Proving the ground-state spin of a seven-site cluster with 12 bonds as a site energy varies

The seven sites have one orbital each, and the 12 bonds are 1–2–3–4, 1–4, 1–5, 1–7, 2–4, 2–5, 2–6, 2–7, 3–5 and 3–6. The Hamiltonian is H = −Σ tᵢⱼhᵢⱼ + U Σ nᵢ↑nᵢ↓, where hᵢⱼ = Σσ (c†ᵢσ cⱼσ + h.c.) hops along a bond. The hopping tᵢⱼ is −0.5 on 1–7 and 3–6, and −1 on the other bonds, with U = 4.

Let H(λ) be this Hamiltonian with the energy of site 2 lowered by λ. E(S) is the finite model's lowest energy with nine electrons and total spin S. Which spin is lowest at each point of 0 ≤ λ ≤ 2?

Lower bounds are rounded down, intervals where the spin is proved are rounded inwards, and those that contain a crossing outwards. Percentages come from the printed intervals.

Values on a grid prove nothing in between, but each E is a minimum of functions linear in λ, and so is concave. It therefore lies above the chord through any two lower bounds, between their points, and below the straight line ⟨H(λ)⟩ of any one trial state, whose slope is that state's occupation of the shifted sites, with a minus sign. The lower bounds below come from verified Cholesky factorizations (the numbers of multiplets are 490 for S = 1/2 and 224 for S = 3/2; 0.8 s in all), and the lines from the lowest state at each point, rounded upwards.

λ | E(1/2) ≥ | line above E(1/2) | E(3/2) ≥ | line above E(3/2) | other spins ≥
0 | 1.5692 | 1.5693 − 1.3812λ | 1.5521 | 1.5522 − 1.3528λ | 4.1003
0.5 | 0.8633 | 1.5844 − 1.4419λ | 0.8594 | 1.5683 − 1.4176λ | 3.2816
0.65 | 0.6457 | 1.5945 − 1.4596λ | 0.6453 | 1.5791 − 1.4364λ | 3.0309
0.7 | 0.5725 | 1.5984 − 1.4654λ | 0.5734 | 1.5833 − 1.4426λ | 2.9468
1 | 0.1277 | 1.6274 − 1.4995λ | 0.1351 | 1.6143 − 1.479λ | 2.4376
1.5 | −0.6356 | 1.6944 − 1.5533λ | −0.6190 | 1.6857 − 1.5364λ | 1.5720
2 | −1.4248 | 1.7805 − 1.6026λ | −1.4005 | 1.7774 − 1.5888λ | 0.6880

The lines above E(1/2) from λ = 1.5 and 2 meet at λ ≈ 1.74645, at a height of −1.0184. The nearest rival chord, under E(3/2), is at −1.0042 there and clears both ends too, so S = 1/2 on that whole interval. Between λ = 0.5 and 0.65, the chord under E(1/2) minus the line 1.5683 − 1.4176λ above E(3/2) goes from 0.0038 to −0.00116, which gives S = 3/2 from 0.5 up to 0.614. The points were chosen one at a time, each near the middle of a long stretch that was still open. Using every interval's chords and the lines from its two ends, they decide this much:

point added | proved | share of the range left open
0 and 2 | S = 3/2 on (0, 0.11); S = 1/2 on (1.81, 2) | 85%
1 | S = 3/2 on (0, 0.19); S = 1/2 on (0.92, 1.19) and (1.64, 2) | 59%
0.5 | S = 3/2 on (0, 0.57); S = 1/2 on (0.86, 1.19) and (1.64, 2) | 37%
1.5 | S = 3/2 on (0, 0.57); S = 1/2 on (0.86, 2) | 15%
0.7 | S = 3/2 on (0, 0.61); S = 1/2 on (0.68, 2) | 3.5%
0.65 | S = 3/2 on (0, 0.659); S = 1/2 on (0.672, 2) | 0.65%

The quartet and the doublet cross somewhere in 0.659 ≤ λ ≤ 0.672. At λ = 0.65 their lines' slopes are −1.4364 and −1.4596, so raising λ favours the doublet.